Barta bounds for the even (0,0) level of charges 1 and 1 in a plane at R = 1

An electron in ℝ² has H = −½Δ − 1/r_A − 1/r_B in atomic units, with A and B fixed 1 apart. With ξ = r_A+r_B and η = r_B−r_A, the even (0,0) state is f(ξ)g(η), where f has no node and g has no node. We enclose its energy E without any integral.

Bounds are rounded outwards (lower ones down, upper ones up). Gaps come from the printed bounds.

The atomic ψ = exp(−2r_A) has Hψ/ψ = −2 − 1/r_B, which has no floor. With both cusps, exp(−2r_A − 2r_B) has Hψ/ψ = −4 − 4cos θ, where AB subtends θ at the electron, so −8 ≤ E ≤ 0.

For E = −2p², 2r_Ar_B(H−E) acts on fg as the sum of
X = −(ξ²−1)∂² − ξ∂ + p²(ξ²−1) − 2ξ and Y = −(1−η²)∂² + η∂ + p²(1−η²).
X's lowest eigenvalue α and Y's lowest β grow with p and cancel at this level, so α + β ≥ 0 at some p proves E ≥ −2p². By Barta's inequality they lie within the ranges of Xf/f and Yg/g for positive trial functions.

From below, take p = 1.337, t = (ξ−1)/(ξ+1) in [0,1), and f = (ξ+1)^(0.25) e^(−1.337ξ)h(t). Then Xf/f has the term (2.674×0.75 − 2)ξ ≥ 0.0055, and the rest is −0.7935 + 0.0625t − [t(1−t)²h″ + (0.5 − 6.848t + t²)h′]/h. Put h = exp(∫v dt) with v = −0.01. That makes the rest
−0.7885 − 0.0061t + 0.0102t² − 0.0001t³,
whose turning and end values are −0.7885 at t = 0, −0.7894 at 0.30 and −0.7845 at 1. Adding the ξ term's 0.0055, α ≥ −0.784.
Put g = exp(∫v dη) with v = 0.96η − 0.17η³. Then Yg/g = 1.7876 − 1.7876η² − (1−η²)(0.96 + 0.4116η² − 0.3264η⁴ + 0.0289η⁶) + η(0.96η − 0.17η³)
= 0.8276 − 0.2792η² + 0.568η⁴ − 0.3553η⁶ + 0.0289η⁸,
whose turning and end values are 0.8276 at η = 0, 0.7846 at ±0.61, 0.7977 at ±0.90 and 0.7900 at ±1. So β ≥ 0.784, α + β ≥ 0, and E ≥ −2(1.337)² ≥ −3.576. Here and below, coefficients are shown rounded, but each step and value uses the exact ones.

From above, take p = 1.32, and f = (ξ+1)^(0.25) e^(−1.32ξ)h(t). Then Xf/f has the term (2.64×0.75 − 2)ξ ≤ −0.02, and the rest is −0.785 + 0.0625t − [t(1−t)²h″ + (0.5 − 6.78t + t²)h′]/h. Put h = exp(∫v dt) with v = −0.01. That makes the rest
−0.78 − 0.0054t + 0.0102t² − 0.0001t³,
whose turning and end values are −0.7800 at t = 0, −0.7807 at 0.27 and −0.7753 at 1. Adding the ξ term's −0.02, α ≤ −0.795.
Put g = exp(∫v dη) with v = 0.96η − 0.18η³. Then Yg/g = 1.7424 − 1.7424η² − (1−η²)(0.96 + 0.3816η² − 0.3456η⁴ + 0.0324η⁶) + η(0.96η − 0.18η³)
= 0.7824 − 0.204η² + 0.5472η⁴ − 0.378η⁶ + 0.0324η⁸,
whose turning and end values are 0.7824 at η = 0, 0.7598 at ±0.50, 0.7893 at ±0.91 and 0.7800 at ±1. So β ≤ 0.790, α + β ≤ −0.005, and E ≤ −2(1.32)² ≤ −3.484.

At p = 1.337, α's floor −0.784 becomes −0.788 without the coefficient −0.01. At p = 1.337, β's floor 0.784 becomes −0.17 without the coefficient 0.96 and 0.65 without the coefficient −0.17. Without (ξ+1)^(0.25), Xf/f would fall like −0.663ξ and give no bound.

Tuning p and the polynomials in the two exponents, of the listed degrees in t and η, gives these bounds on E. It starts from a fit to the finite-difference results below. The slack is how far the floors lie under α and β at the true p.
degrees | lower | upper | gap/(−E) | slack under α, β | time
0, 0 | −8.01 | −2.25 | 163% | 0.005, 0.8 | 3 ms
0, 2 | −3.75 | −3.23 | 15% | 0.005, 0.07 | 30 ms
1, 4 | −3.565 | −3.520 | 1.3% | 7×10⁻⁵, 0.009 | 60 ms
1, 6 | −3.5460 | −3.5399 | 0.17% | 7×10⁻⁵, 0.0009 | 50 ms
2, 8 | −3.54388 | −3.54342 | 0.013% | 2×10⁻⁶, 9×10⁻⁵ | 50 ms
3, 12 | −3.5436689 | −3.5436638 | 0.00014% | <10⁻⁶, <10⁻⁶ | 80 ms

Finite differences, uncertified, give E ≈ −3.54367 and α = −β ≈ −0.7898. At degree 4, the best Yg/g touches its floor at ±0.59 (weight 0.59) and ±1.00 (weight 0.41), the weights being the Lagrange multipliers of the search for the highest floor. As a distribution these have ⟨η²⟩ = 0.62, against the true 0.61.